Delsarte–Yudin and Cohn–Woo three-point bounds for 9 particles on the sphere S² with the Riesz repulsion 1/r⁴

N = 9 classical particles lie on the unit sphere in ℝ³, and r is the chord between two. The energy E sums 1/r⁴ over all 36 pairs, and E₀ is its minimum.

Bounds are rounded outwards (lower ones down, upper ones up) after allowing for numerical error, which can move even a round value. The percentages that pairs and triples leave or close come from the printed bounds.

With t = x·y = 1 − r²/2, a pair has f(t) = 1/(2 − 2t)². The zonal polynomials of S² are P₁ = t, P₂ = (3t² − 1)/2, P₃ = (5t³ − 3t)/2, P₄ = (35t⁴ − 30t² + 3)/8, … By the addition theorem, each structure factor S_k = 1 + (2/9) Σ_pairs P_k(t) is a sum of squares. For h = Σ c_k P_k,
E = 40.5 c₀ − 4.5 h(1) + Σ_pairs (f − h) + 4.5 Σ_(k≥1) c_k S_k,
so E₀ ≥ 40.5 c₀ − 4.5 h(1) if h ≤ f and c₁, c₂, … ≥ 0.

Where should h touch f? The uniform moments are ⟨t^j⟩ = 0, 1/3, 0, 1/5, … If S₁ to S_m vanished, a particle's 8 partners would have Σ t^j = 9⟨t^j⟩ − 1 = −1, 2, −1, 4/5, … up to j = m. Rule m, the Gauss or Radau quadrature for these sums, puts w partners at each root t of a polynomial. As f's derivatives are nonnegative, its Hermite interpolant there is an h ≤ f. Each has c_k ≥ 0, and proves E₀ ≥ 4.5 Σ w f. The last column is the rule's own 1 + Σ w P_(m+1)(t), which no real configuration can make negative. All entries are calculated from the unrounded t and w.
m | polynomial | t (w) | f(t) | lower bound | S_(m+1)
1 | 8t + 1 | −1/8 (8) | 0.1975 | 7.11 | −2.8
2 | (t + 1)(7t − 1) | −1 (1.88), 1/7 (6.13) | 0.06250, 0.3403 | 9.90 | −2.1
3 | 5t² + 2t − 1 | −0.690 (3.39), 0.290 (4.61) | 0.08754, 0.4958 | 11.624 | 0
The rule for m = 4 is the same. Rule 3 has S₅ = 3.8, S₆ = 1.2, S₇ = −0.71, S₈ = 1.0, S₉ = 0.57. Imposing S_k ≥ 0 up to k = 16 gives 11.742.

For an explicit h of degree 3, round the nodes to −0.7, −0.7, 0.3, 0.3 (doubled where h is tangent). Calculated unrounded and shown to 4 decimals, f's divided differences are
order 0: 0.0865, 0.0865, 0.5102, 0.5102
order 1: 0.1018, 0.4237, 1.4577
order 2: 0.3219, 1.034
order 3: 0.7121
h = 0.0865 + 0.1018(t + 0.7) + 0.3219(t + 0.7)² + 0.7121(t + 0.7)²(t − 0.3)
= 0.2108 + 0.6023t + 1.1052t² + 0.7121t³
= 0.5792 + 1.0296 P₁ + 0.7368 P₂ + 0.2848 P₃.
Here f − h = (t + 0.7)²(t − 0.3)² f⁽⁴⁾(ξ)/24 ≥ 0, h(1) = 2.63 and E₀ ≥ 11.62.

Could real particles follow rule 3? Call its shells A, B. The polynomials ℓ_a = Σ ℓ_ak P_k that are 1 on shell a and 0 on the others are 0.2959 − 1.0206 P₁, 0.7041 + 1.0206 P₁. Sums of their products would be uniform averages, so a pair in shell c, at t, would carry 9 Σ ℓ_ak ℓ_bk P_k(t)/n_k − ℓ_a(1)δ_bc − ℓ_b(1)δ_ac triangles with the other sides a and b, where n_k = 1, 3 counts harmonics. The table uses the unrounded t and ℓ.
ab on c | Gram determinant | count
AA on A | −1.085 | 0.081
AB on A | 0.24 | 2.306
BB on A | 0.24 | 2.306
AA on B | 0.24 | 1.694
AB on B | 0.24 | 1.694
BB on B | 0.797 | 1.919
The count is positive, although a negative determinant forbids the triangle, for AA on A. About one particle, each of its B partners would see others at azimuthal cosines −0.845 (×1.694), 0.225 (×1.919), so (from the unrounded values) their structure factors on S¹ would start 0, 0, 0, 1.11, 4.35, −1.04, first negative at k = 6.

For three distinct particles x, y, z let u = x·y, v = x·z, p = y·z − uv and q = (1 − u²)(1 − v²). The zonal polynomials of the azimuths about x become Q₀ = 1, Q₁ = p, Q₂ = 2p² − q, Q₃ = 4p³ − 3pq, Q₄ = 8p⁴ − 8p²q + q², Q₅ = 16p⁵ − 20p³q + 5pq², … Averaged over triples, M_k[i, j] = 7⟨u^i v^j Q_k⟩ + ⟨u^(i+j) (1 − u²)^k⟩ is positive semidefinite, by the same addition theorem, and the Gram determinant requires q ≥ p². A semidefinite program adds this up to total degree D, and interval arithmetic verifies its bound.
D | moments | nearest shells t (w) with w > 0.06, uncertified | lower bound | seconds
6 | 22 | −0.74 (2.6), −0.42 (1), 0.3 (4.4) | no gain | 0.3
8 | 40 | −0.74 (2.6), −0.42 (0.9), −0.09 (0.1), 0.3 (4.2), 0.36 (0.1) | 11.759 | 0.2
10 | 66 | −0.75 (2.1), −0.58 (1.2), 0.01 (0.8), 0.32 (3.4), 0.39 (0.5) | 11.9001 | 0.8
12 | 101 | …, −0.57 (0.8), −0.28 (0.3), 0.07 (0.8), 0.31 (2.7), 0.38 (1.1) | 11.92850 | 0.7
14 | 146 | …, −0.71 (1.8), −0.5 (0.7), −0.02 (0.6), 0.23 (1.2), 0.35 (2.9) | 11.932847 | 15
16 | 203 | …, −0.71 (1.3), −0.5 (0.7), −0.0009 (0.7), 0.25 (1.3), 0.35 (2.7) | 11.933366 | 40

The best of 1000 numerical descents has, numerically, the point group D3h and 2 kinds of site (6 + 3). Its pairs lie at t = −0.750 (×6), −0.707 (×6), −1/2 (×3), −0.001 (×3), 0.251 (×6), 0.353 (×12), where f = 0.08161, 0.08582, 0.1111, 0.2496, 0.4452, 0.5979 (at the unrounded t). Its verified energy gives 11.933366 ≤ E₀ ≤ 11.933374. Pairs alone leave 1.6% of the upper bound. Triples close 0% of that at D = 6, 8.9% at D = 8, 82.6% at D = 10, 97.5% at D = 12, 99.7% at D = 14 and over 99.9% at D = 16, leaving 6.7×10⁻⁵%.

At D = 10 the gain over pairs (uncertified) falls to 33% without q ≥ p², 32% without M₁, 28% without M₂ and 90% without M₄. It stays above 95% without any one of M₀, M₃ and M₅. At D = 16, no pair's slack can exceed the gap, so interval bounds on it show that a ground state has every r in [1.12, 1.26], [1.39, 1.44], [1.71, 1.76] or [1.81, 1.89].